A one-dimensional cluster A₃BC with contact forces

The real line holds three bosons A of mass 9, one particle B of mass 9 and one particle C of mass 2. H = Σpᵢ²/2mᵢ + Σgᵢⱼδ(xᵢ − xⱼ) over ten pairs (ħ = 1), where g(AA) = −1, g(AB) = −2, g(AC) = −1 and g(BC) = −2. Is A₃BC stable, and where is the bottom E of its spectrum?

Decimal bounds, including those on the margin of stability, are rounded outwards (lower ones down, upper ones up). Percentages come from the printed bounds.

A pair of reduced mass μ has the cusp exp(−κ|x|), with κ = −μg: κ(AA) = 1 × 9/2 = 9/2, κ(AB) = 2 × 9/2 = 9, κ(AC) = 1 × 18/11 = 18/11 and κ(BC) = 2 × 18/11 = 36/11. So A₂ is bound at −½ × 9/2 × 1 = −9/4, AB is bound at −½ × 9 × 2 = −9, AC is bound at −½ × 18/11 × 1 = −9/11 and BC is bound at −½ × 36/11 × 2 = −36/11.

Hall–Post: the internal kinetic energy is the sum of the pairs' relative ones with weights (mᵢ + mⱼ)/38, and each weight divides that pair's energy. That gives E ≥ −3 × (9/4)/(9/19) − 3 × 9/(9/19) − 3 × (9/11)/(11/38) − (36/11)/(11/38) = −44061/484 ≥ −91.0352.

Barta: E is at least the least Hψ/ψ of any positive ψ. The product ψ of the ten cusps cancels every δ, and decays in each gap at the rate a = Σκ of the pairs spanning it. With vᵢ = −∂ᵢ ln ψ/mᵢ, the ten orderings up to reflection have
ordering | a | v | Hψ/ψ = −Σ½mv² | probability
AAABC | 216/11, 333/11, 351/11, 90/11 | −24/11, −13/11, −2/11, 29/11, 45/11 | −9180/121 | 0.1497
AAACB | 216/11, 333/11, 351/11, 333/11 | −24/11, −13/11, −2/11, 9/11, 37/11 | −9612/121 | 0.0405
AABAC | 216/11, 333/11, 270/11, 90/11 | −24/11, −13/11, 7/11, 20/11, 45/11 | −7398/121 | 0.1946
AABCA | 216/11, 333/11, 270/11, 216/11 | −24/11, −13/11, 7/11, 27/11, 24/11 | −6894/121 | 0.0811
AACAB | 216/11, 333/11, 351/11, 333/11 | −24/11, −13/11, −9/11, 2/11, 37/11 | −9612/121 | 0.0405
AACBA | 216/11, 333/11, 351/11, 216/11 | −24/11, −13/11, −9/11, 15/11, 24/11 | −7038/121 | 0.0624
ABAAC | 216/11, 351/11, 270/11, 90/11 | −24/11, −15/11, 9/11, 20/11, 45/11 | −7794/121 | 0.1846
ABACA | 216/11, 351/11, 270/11, 216/11 | −24/11, −15/11, 9/11, 27/11, 24/11 | −7290/121 | 0.0769
ACAAB | 216/11, 270/11, 351/11, 333/11 | −24/11, −27/11, −9/11, 2/11, 37/11 | −9864/121 | 0.0499
BAAAC | 333/11, 351/11, 270/11, 90/11 | −37/11, −2/11, 9/11, 20/11, 45/11 | −10368/121 | 0.1198
The least value, in BAAAC, proves E ≥ −10368/121 ≥ −85.6860. The probabilities go as 1/Πa, and averaging with their unrounded values gives E ≤ −68.7952.

The v need not be a gradient. Squaring ∂ᵢ + mᵢvᵢ proves E ≥ −max Σ½mv² whenever the separation speeds of two neighbours, before and after their exchange, add up to at least −2g: 2 for AA, 4 for AB, 2 for AC and 4 for BC. The optimum rounds to this, with v reversed and negated in mirror images.
ordering | v | Σ½mv²
AAABC | −2.12, −1.12, −0.12, 2.43, 4.12 | 69.48085
AAACB | −2.1, −1.1, −0.1, 0.8, 3.11 | 69.49945
AABAC | −2.31, −1.31, 0.62, 2.07, 4.1 | 69.55675
AABCA | −2.35, −1.35, 0.65, 2.52, 2.49 | 69.2046
AACAB | −2.15, −1.15, −0.68, 0.42, 3.04 | 69.5959
AACBA | −2.31, −1.31, −0.91, 1.22, 2.6 | 69.6808
ABAAC | −2.49, −1.18, 0.89, 1.89, 3.94 | 69.32875
ABACA | −2.53, −1.18, 0.82, 2.42, 2.37 | 69.2281
ACAAB | −2.2, −2.18, −0.65, 0.35, 3 | 69.4849
BAAAC | −2.97, −0.28, 0.72, 1.72, 3.7 | 69.38245
In AABAC, for instance, AA has 2 × 1 = 2, AB has 1.93 + 2.07 = 4 with ABAAC, BA has 1.45 + 2.55 = 4 with AAABC and AC has 2.03 − 0.03 = 2 with AABCA. Hence E ≥ −69.6808.

For an upper bound, let the rate in a gap depend freely on the two groups that it separates: a = 20.7 for A–A₂BC, 28.3 for B–A₃C, 8 for C–A₃B, 30.9 for A₂–ABC, 32 for AB–A₂C, 25.2 for AC–A₂B and 30.6 for BC–A₃.
ordering | probability | v | Σ½mv² | contacts Σga
AAABC | 0.1557 | −2.3, −17/15, 1/30, 113/45, 4 | 73.97 | −20.7 − 30.9 − 61.2 − 16 = −128.8
AAACB | 0.0440 | −2.3, −17/15, 1/30, 1.15, 283/90 | 75.41 | −20.7 − 30.9 − 30.6 − 56.6 = −138.8
AABAC | 0.1891 | −2.3, −17/15, 19/30, 86/45, 4 | 63.83 | −20.7 − 61.8 − 50.4 − 8 = −140.9
AABCA | 0.0731 | −2.3, −17/15, 19/30, 2.25, 2.3 | 60.26 | −20.7 − 61.8 − 50.4 − 20.7 = −153.6
AACAB | 0.0421 | −2.3, −17/15, −0.55, 37/90, 283/90 | 75.14 | −20.7 − 30.9 − 32 − 56.6 = −140.2
AACBA | 0.0576 | −2.3, −17/15, −0.55, 113/90, 2.3 | 60.79 | −20.7 − 30.9 − 64 − 41.4 = −157
ABAAC | 0.1826 | −2.3, −113/90, 34/45, 86/45, 4 | 65.90 | −41.4 − 64 − 25.2 − 8 = −138.6
ABACA | 0.0706 | −2.3, −113/90, 34/45, 2.25, 2.3 | 62.34 | −41.4 − 64 − 25.2 − 20.7 = −151.3
ACAAB | 0.0516 | −2.3, −2.25, −34/45, 37/90, 283/90 | 76.69 | −20.7 − 25.2 − 32 − 56.6 = −134.5
BAAAC | 0.1336 | −283/90, −37/90, 34/45, 86/45, 4 | 80.26 | −56.6 − 32 − 25.2 − 8 = −121.8
The unrounded entries give E ≤ −69.0921, and sums of 3, 8 and 24 such functions, with identical particles told apart and then symmetrized, give −69.1399, −69.2044 and −69.2164 (1.8 s).

Against E ≤ −69.2164, relative gaps are 32% for Hall–Post, 24% for Barta and 0.32% for the unrounded v, whose bound is −69.4348 (10 ms). Uncertified, the optimum's multipliers (and the trial state) give probability 0.181 (0.186) to AABAC, 0.178 (0.181) to ABAAC and 0.161 (0.157) to AAABC, the trial state's three likeliest orderings, while ⟨δ⟩ is 10.32 (10.49) for AA, 13.08 (12.94) for AB, 5.63 (5.64) for AC and 6.28 (6.23) for BC.

The same bound on the fragments gives thresholds of at least −52.7400 for C + A₃B, at least −36.9551 for A + A₂BC, at least −26.6734 for AC + A₂B, at least −17.8806 for A₂ + ABC, at least −14.8414 for B + A₃C, at least −14.0170 for AB + A₂C and −135/11 for BC + A₃. So A₃BC is stable, by at least 16.4764, or about 24% of |E|.